BH⁵⁺ at a bond length of 1: a two-sided bound from Temple's inequality, and the terms that raise the lower bound

An electron moves around two fixed nuclei on the z axis: A, of charge 5, at z = −0.5, and B, of charge 1, at z = 0.5. The boron nucleus is A, not B. The electron's distances are a from A and b from B. E is the ground-state energy. In atomic units, without the constant Coulomb energy between A and B,
  H = −∇²/2 + V, with V = −5/a − 1/b.
The task is to bound E from both sides, without a basis set. Proved bounds are rounded outwards at each step, starting from unrounded values. The window and the final percentages come from the printed energies, and a number after “at most” is rounded up.

The configurations are |a − b| ≤ 1 ≤ a + b. Let c = (a² + b² − 1)/(2ab), the cosine of the angle between the directions to A and B. The lowest state is unique and has no nodes, so it is a function of a and b. With Δ = ∇²,
  |∇a|² = 1, |∇b|² = 1, ∇a·∇b = c, Δa = 2/a, Δb = 2/b.

Let E₁ be the next level among states of this form, or the start of their continuum if there is none. On these states (H − E)(H − E₁) ≥ 0, as no level lies between. For a trial state with mean ⟨H⟩ < E₁ and variance σ² = ⟨H²⟩ − ⟨H⟩², that gives
  ⟨H⟩ − σ²/(E₁ − ⟨H⟩) ≤ E ≤ ⟨H⟩ (Temple's inequality).
E₁ may be replaced by a proved lower bound that is still above ⟨H⟩, but not by a variational estimate, which is too high. So first bound E₁ from below.

Give the nuclei shares κ₁ and κ₂ of the kinetic energy, with κ₁ + κ₂ = 1. The two parts are hydrogen-like, with levels −25/(2κ₁n²) and −1/(2κ₂n²) for n ≥ 1. At the best split, these add up to −(5/n₁ + 1/n₂)²/2. By Weyl's inequality, n₁ = n₂ = 1 bounds the lowest level, and n₁ = 2, n₂ = 1 the second. This proves E₁ ≥ −6.125.

That argument ignores how much the two nuclei's lowest orbitals overlap. The Birman–Schwinger principle uses it. Let T = (k² − ∇²)/2. The eigenvalues of T⁻¹(1/a) are 1/(kn) for n ≥ 1, and the largest belongs to the Sturmian exp(−ka). So in the inner product ⟨f|T|g⟩,
  kT⁻¹(5/a + 1/b) ≤ 3 + (5Π₁ + Π₂)/2,
where Π₁ and Π₂ project on the two nuclei's Sturmians. Their overlap is O = (1 + w) exp(−w), with w = k, so the second largest eigenvalue of 5Π₁ + Π₂ is Λ = 3 − √(4 + 5O²). At most one level lies below −k²/2 if 3 + Λ/2 ≤ k. Iterate, working from unrounded values and rounding k up:
  k | O | Λ | 3 + Λ/2
  3.5 | 0.1359 | 0.9770 | 3.4885
  3.49 | 0.1369 | 0.9767 | 3.4883
The condition holds at k = 3.49, which proves E₁ ≥ −6.10.

The better of these is E₁ ≥ −6.1. Now take ψ = P exp(−S). For any function g,
  H(g exp(−S)) = (Wg + ∇S·∇g − Δg/2) exp(−S), with W = V + ΔS/2 − |∇S|²/2.
The variance is the mean square of Hψ/ψ − ⟨H⟩, the deviation of the local energy. Each round shows how much of it lies in a few regions, but chooses its term by scanning a fixed list of 19 terms for P and 3 for S, with S limited to three terms in all. A constant in a denominator is tried at two values, and the better is used. Terms are ranked by the lower bound that they give. The best term, one of the next four, the one with the lowest ⟨H⟩ and a few drawn at random are shortlisted and optimized more thoroughly, and the best of them is kept. A large variational calculation, which is no part of the proof, is done first to set the regions and the constants, to measure gains and to judge when to stop.
The tables below are only computed. Those of the shortlists use unrounded values, and leave out near-ties with the best. For each state that is kept, P is optimized again after S is rounded, and ⟨H⟩ and σ² are enclosed by quadrature with rigorous error bounds.

Start with S = 5a + 0.04b and P = 1. The local energy is
  W = −0.96/b − 12.5008 − 0.2c,
so its mean and variance follow from those of its terms, which are shown rounded:
  term | mean | covariances with the terms so far
  1/b | 1.002914 | 0.05308
  c | 0.192583 | −0.0953, 0.3112
Then ⟨H⟩ ≈ −13.502114 and σ² ≤ 0.0248. Temple's correction is at most 0.0248/7.40 ≤ 0.00336, which proves −13.50548 ≤ E ≤ −13.50211.

Round 1. Of four regions, which may overlap, those with the most variance are:
  region | probability | share of σ² | mean deviation there
  b < 0.5 | under 0.5% | 50% | −1.3
  a > 0.6 | 6% | 61% | −0.06
  c < −0.7 | 9% | 31% | −0.09
With S = αa + βb, some shortlisted terms for P have these values of ∇S·∇g − Δg/2:
  g = 1/(a + b): 1/(a(a + b)²) + 1/(b(a + b)²) − α(1 + c)/(a + b)² − β(1 + c)/(a + b)² − 2(1 + c)/(a + b)³
  g = (a + b)²: −2(a + b)/a − 2(a + b)/b − 2(1 + c) + 2α(1 + c)(a + b) + 2β(1 + c)(a + b)
  g = 1/(0.5 + b)³: 3/(b(0.5 + b)⁴) − 3β/(0.5 + b)⁴ − 3αc/(0.5 + b)⁴ − 6/(0.5 + b)⁵
  g = a²: −3 + 2αa + 2βac
  g = (a − b)²: −2(a − b)/a + 2(a − b)/b + 2(c − 1) + 2α(1 − c)(a − b) + 2β(a − b)(c − 1)
With all the parameters optimized again for each shortlisted term:
  term | its coefficient | ⟨H⟩ | σ² | lower bound
  1/(a + b) in P | −0.022 | −13.502462 | 0.0214 | −13.50535
  (a + b)² in P | −0.011 | −13.502510 | 0.0210 | −13.50535
  1/(0.5 + b)³ in P | 0.038 | −13.502661 | 0.0162 | −13.50485
  a² in P | no gain (meaning under about 1% of what is left to gain)
  (a − b)² in P | 0.047 | −13.503647 | 0.00754 | −13.50467
Keep (a − b)² in P. Rounded, S = 4.92a + 0.125b and P = 1 + 0.044(a − b)².
Then ⟨H⟩ ≈ −13.503615 and σ² ≤ 0.00781. Temple's correction is at most 0.00781/7.40 ≤ 0.00106, which proves −13.50468 ≤ E ≤ −13.50361.

Round 2. Of four regions, which may overlap, those with the most variance are:
  region | probability | share of σ² | mean deviation there
  b < 0.5 | 1% | 62% | −0.53
  a > 0.6 | 6% | 77% | 0.05
  c < −0.7 | 9% | 16% | within ±0.005
With S = αa + βb, some shortlisted terms for P have these values of ∇S·∇g − Δg/2:
  g = (a − b)⁴: −4(a − b)³/a + 4(a − b)³/b + 12(a − b)²(c − 1) + 4α(1 − c)(a − b)³ + 4β(a − b)³(c − 1)
  g = (a − b)³: −3(a − b)²/a + 3(a − b)²/b + 6(a − b)(c − 1) + 3α(1 − c)(a − b)² + 3β(a − b)²(c − 1)
With all the parameters optimized again for each shortlisted term:
  term | its coefficient | ⟨H⟩ | σ² | lower bound
  (a − b)⁴ in P | −0.0094 | −13.503786 | 0.00570 | −13.50456
  (a − b)³ in P | 0.030 | −13.503863 | 0.00413 | −13.50442
  a² in P | −0.044 | −13.503751 | 0.00554 | −13.50450
  1/(0.5 + b)³ in P | 0.022 | −13.503568 | 0.00670 | −13.50447
  (a − b)²/(a + b) in P | −0.016 | −13.503753 | 0.00608 | −13.50457
Keep (a − b)³ in P. Rounded, S = 4.87a + 0.18b and P = 1 + 0.119(a − b)² + 0.0314(a − b)³.
Then ⟨H⟩ ≈ −13.5038920 and σ² ≤ 0.00396. Temple's correction is at most 0.00396/7.40 ≤ 5.36×10⁻⁴, which proves −13.504428 ≤ E ≤ −13.503891.

Round 3. Of four regions, which may overlap, those with the most variance are:
  region | probability | share of σ² | mean deviation there
  b < 0.5 | 1% | 36% | 0.04
  a > 0.6 | 6% | 57% | 0.10
  c < −0.7 | 9% | 11% | 0.019
With S = αa + βb, some shortlisted terms for P have these values of ∇S·∇g − Δg/2:
  g = 1/(2 + b): 1/(b(2 + b)²) − β/(2 + b)² − αc/(2 + b)² − 1/(2 + b)³
  g = 1/(3 + a + b): 1/(a(3 + a + b)²) + 1/(b(3 + a + b)²) − α(1 + c)/(3 + a + b)² − β(1 + c)/(3 + a + b)² − 2(1 + c)/(3 + a + b)³
  g = 1/(2 + b)²: 2/(b(2 + b)³) − 2β/(2 + b)³ − 2αc/(2 + b)³ − 3/(2 + b)⁴
  g = (a − b)⁶: −6(a − b)⁵/a + 6(a − b)⁵/b + 30(a − b)⁴(c − 1) + 6α(1 − c)(a − b)⁵ + 6β(a − b)⁵(c − 1)
With all the parameters optimized again for each shortlisted term:
  term | its coefficient | ⟨H⟩ | σ² | lower bound
  1/(2 + b) in P | −0.43 | −13.5039165 | 0.00347 | −13.504385
  1/(3 + a + b) in P | −0.88 | −13.5040297 | 0.00181 | −13.504274
  (a + b)² in P | −0.014 | −13.5040248 | 0.00191 | −13.504283
  1/(2 + b)² in P | −0.47 | −13.5039152 | 0.00352 | −13.504391
  (a − b)⁶ in P | 0.0057 | −13.5038775 | 0.00356 | −13.504358
Keep 1/(3 + a + b) in P. Rounded, S = 4.93a + 0.24b and P = 1 + 0.092(a − b)² + 0.024(a − b)³ − 0.86/(3 + a + b).
Then ⟨H⟩ ≈ −13.5040283 and σ² ≤ 0.00185. Temple's correction is at most 0.00185/7.40 ≤ 2.50×10⁻⁴, which proves −13.504279 ≤ E ≤ −13.504028.

Round 4. Of four regions, which may overlap, those with the most variance are:
  region | probability | share of σ² | mean deviation there
  b < 0.5 | 1% | 79% | 0.04
  a > 0.6 | 6% | 82% | 0.02
  c < −0.7 | 9% | 17% | −0.001
With S = αa + βb, some shortlisted terms for P have these values of ∇S·∇g − Δg/2:
  g = 1/(0.5 + b)²: 2/(b(0.5 + b)³) − 2β/(0.5 + b)³ − 2αc/(0.5 + b)³ − 3/(0.5 + b)⁴
  g = b²: −3 + 2βb + 2αbc
With all the parameters optimized again for each shortlisted term:
  term | its coefficient | ⟨H⟩ | σ² | lower bound
  1/(0.5 + b)² in P | 0.029 | −13.5039959 | 0.00144 | −13.504190
  (a − b)⁴ in S | −0.026 | −13.5040619 | 5.39×10⁻⁴ | −13.504135
  (a + b)² in P | no gain
  (a − b)⁴ in P | 0.022 | −13.5040588 | 6.08×10⁻⁴ | −13.504141
  b² in P | 0.034 | −13.5040230 | 0.00170 | −13.504253
Keep (a − b)⁴ in S. Rounded, S = 4.936a + 0.24b − 0.026(a − b)⁴ and P = 1 + 0.1144(a − b)² + 0.0683(a − b)³ − 0.89/(3 + a + b).
Then ⟨H⟩ ≈ −13.50406232 and σ² ≤ 5.38×10⁻⁴. Temple's correction is at most 5.38×10⁻⁴/7.40 ≤ 7.28×10⁻⁵, which proves −13.5041352 ≤ E ≤ −13.5040623.

Round 5. Of four regions, which may overlap, those with the most variance are:
  region | probability | share of σ² | mean deviation there
  b < 0.5 | 1% | 66% | 0.08
  a > 0.6 | 6% | 69% | 0.014
  c < −0.7 | 9% | 23% | −0.005
With S = αa + βb + γ(a − b)⁴, some shortlisted terms for P have these values of ∇S·∇g − Δg/2:
  g = (a − b)⁶: −6(a − b)⁵/a + 6(a − b)⁵/b + 30(a − b)⁴(c − 1) + 6α(1 − c)(a − b)⁵ + 6β(a − b)⁵(c − 1) + 48γ(1 − c)(a − b)⁸
  g = b²: −3 + 2βb + 8γb(a − b)³(c − 1) + 2αbc
  g = a: −1/a + α + 4γ(1 − c)(a − b)³ + βc
  g = a²: −3 + 2αa + 8γa(1 − c)(a − b)³ + 2βac
  g = 1/(0.5 + b)²: 2/(b(0.5 + b)³) − 2β/(0.5 + b)³ + 8γ(1 − c)(a − b)³/(0.5 + b)³ − 2αc/(0.5 + b)³ − 3/(0.5 + b)⁴
With all the parameters optimized again for each shortlisted term:
  term | its coefficient | ⟨H⟩ | σ² | lower bound
  (a − b)⁶ in P | −0.0063 | −13.5040676 | 2.51×10⁻⁴ | −13.504101
  b² in P | 0.012 | −13.5040640 | 4.91×10⁻⁴ | −13.504130
  a in P | 0.13 | −13.5040641 | 4.72×10⁻⁴ | −13.504128
  a² in P | −0.0072 | −13.5040639 | 5.03×10⁻⁴ | −13.504132
  b(a − b)² in P | 0.0046 | −13.5040641 | 5.03×10⁻⁴ | −13.504132
  1/(0.5 + b)² in P | 0.015 | −13.5040583 | 4.42×10⁻⁴ | −13.504118
Keep (a − b)⁶ in P. Rounded, S = 4.94a + 0.234b − 0.05(a − b)⁴ and P = 1 + 0.11(a − b)² + 0.0808(a − b)³ − 0.86/(3 + a + b) − 0.0063(a − b)⁶.
Then ⟨H⟩ ≈ −13.50406745 and σ² ≤ 2.53×10⁻⁴. Temple's correction is at most 2.53×10⁻⁴/7.40 ≤ 3.42×10⁻⁵, which proves −13.5041017 ≤ E ≤ −13.5040674.
Only five rounds were planned, so stop here.

The window is 3.4×10⁻⁵ wide, at most 2.6×10⁻⁶ of the binding energy below the continuum at 0. The large variational calculation gives E ≈ −13.5040712 and E₁ ≤ −4.55 (computed). So 89% of the window lies below E, and a better bound on E₁ could cut Temple's correction by at most 18%.